Anharmonic zero-point energy of H₂S

In dimensionless normal coordinates q ∈ ℝ³, without rotational and Coriolis terms, model H₂S by H = Σωᵢ(pᵢ² + qᵢ²)/2 + V₃ + V₄ + 0.3Σqᵢ⁶, with pᵢ = −i∂ᵢ. In cm⁻¹, ω₁ = 2698 (S–H stretch), ω₂ = 2688 (S–H stretch) and ω₃ = 1215 (bend), and

V₃ = −575q₁²q₂ + 38q₁²q₃ − 190q₂³ + 75q₂q₃²,
V₄ = 18(q₁⁴ + q₂⁴) + 107q₁²q₂² − 48q₁²q₃² − 39q₂²q₃² − 1.2q₃⁴.

These are the leading terms, rounded, of a fit to B3LYP/def2-TZVPP gradients, and the sextic wall is added by hand. Bound the lowest eigenvalue E. All claims are about this model, not about experiment.

Bounds, including any figure marked "at least", are rounded outwards (lower ones down, upper ones up), and the threshold for t is rounded up. Widths and percentages come from the printed numbers.

The wall is needed. Without it, the potential along q = t(0, 0, 1) is 607.5t² − 1.2t⁴, negative beyond t = 22.5, so a wave packet moved out there has arbitrarily low energy.

The harmonic ground state has energy 3300.5, plus ¾(36 − 1.2) + ¼(107 − 48 − 39) = 31.1 from V₄ and 1.6875 from the wall. So E ≤ 3333.2875. At second order, V₃'s mean slopes lower this by 535²/5376 + 19²/2430 = 53.39, and its three-quantum states by 13.91 (10.22 from q₁²q₂). The result, 3265.99, is no bound.

For polynomials Wᵢ(q), ‖(∂ᵢ + Wᵢ)ψ‖² ≥ 0 says that pᵢ² ≥ ∂ᵢWᵢ − Wᵢ². So E ≥ L if the potential plus Σωᵢ(∂ᵢWᵢ − Wᵢ²)/2 − L is a sum of squares. A semidefinite program finds W and Gram matrices of sizes 13 and 7, which are then made exact and checked. The slack is the distance from L to the best upper bound, 3269.63, relative to the 63.7 by which the harmonic state lies above that.

terms in Wᵢ | coefficients | L | slack | time
linear | 7 | 2082.0 | 1860% | 100 ms
linear, and qᵢ², qᵢ³ | 12 | 2929.3 | 534% | 100 ms
any quadratic (without qᵢ³) | 17 | 2976.8 | 460% | 100 ms
cubic in qᵢ and one other mode | 30 | 3256.7 | 20% | 90 ms
any cubic | 33 | 3256.7 | 20% | 100 ms

Ritz's method gives E ≤ 3281.84 with up to 2 quanta (10 states), 3269.73 with up to 4 quanta (35 states), 3269.64 with up to 6 quanta (84 states) and 3269.63 with up to 14 quanta (680 states).

The last certificate's largest terms are

W₁ ≈ 0.997q₁ − 0.14q₁q₂ − 0.01q₁q₃² + 0.007q₁q₃ + 0.006q₁q₂²
W₂ ≈ 0.997q₂ − 0.134 − 0.069q₂² − 0.066q₁² + 0.013q₃²
W₃ ≈ 0.985q₃ + 0.032q₂q₃ − 0.018q₁²q₃ − 0.017q₂²q₃ + 0.017q₁²

To first order, −575q₁²q₂ calls for 2·(−575)/8084 = −0.14 as the coefficient of q₁q₂ in W₁; the optimum has −0.14. The dual program is a relaxation: it minimizes the energy over moments of q that obey just these inequalities. The next table gives the fall in L when one Wᵢ alone is kept linear, and uncertified moments for linear W / cubic W / the best Ritz state.

mode | loss | ⟨q⟩ | ⟨q²⟩ | ⟨q⁴⟩
1 (2698) | 350 | 0 | 0.862 / 0.518 / 0.513 | 21.99 / 0.61 / 0.79
2 (2688) | 190 | 0.065 / 0.199 / 0.194 | 0.647 / 0.557 / 0.549 | 11.57 / 0.74 / 0.93
3 (1215) | 14 | −0.079 / −0.017 / −0.017 | 1.293 / 0.515 / 0.515 | 44.45 / 0.80 / 0.79

Of the first row's slack, the second row (one-mode terms) removes 71%, and the fourth (those and pairs of modes) 98.9%. For this model of H₂S, 3256.7 ≤ E ≤ 3269.63, a width of 0.40% of E. The harmonic value 3300.5 is too high by at least 30, and the second-order one is not excluded. With the wall raised from 0.3, the same methods give [3263.9, 3273.7] (width 9.8) at 0.9 and [3275, 3287] (width 12) at 3.

Gaps and ratios use the printed bounds unless stated. Intermediate decimals and uncertified values are each rounded from full precision. The final lower bound is the row 'any cubic', and needs its whole certificate, not just the terms printed.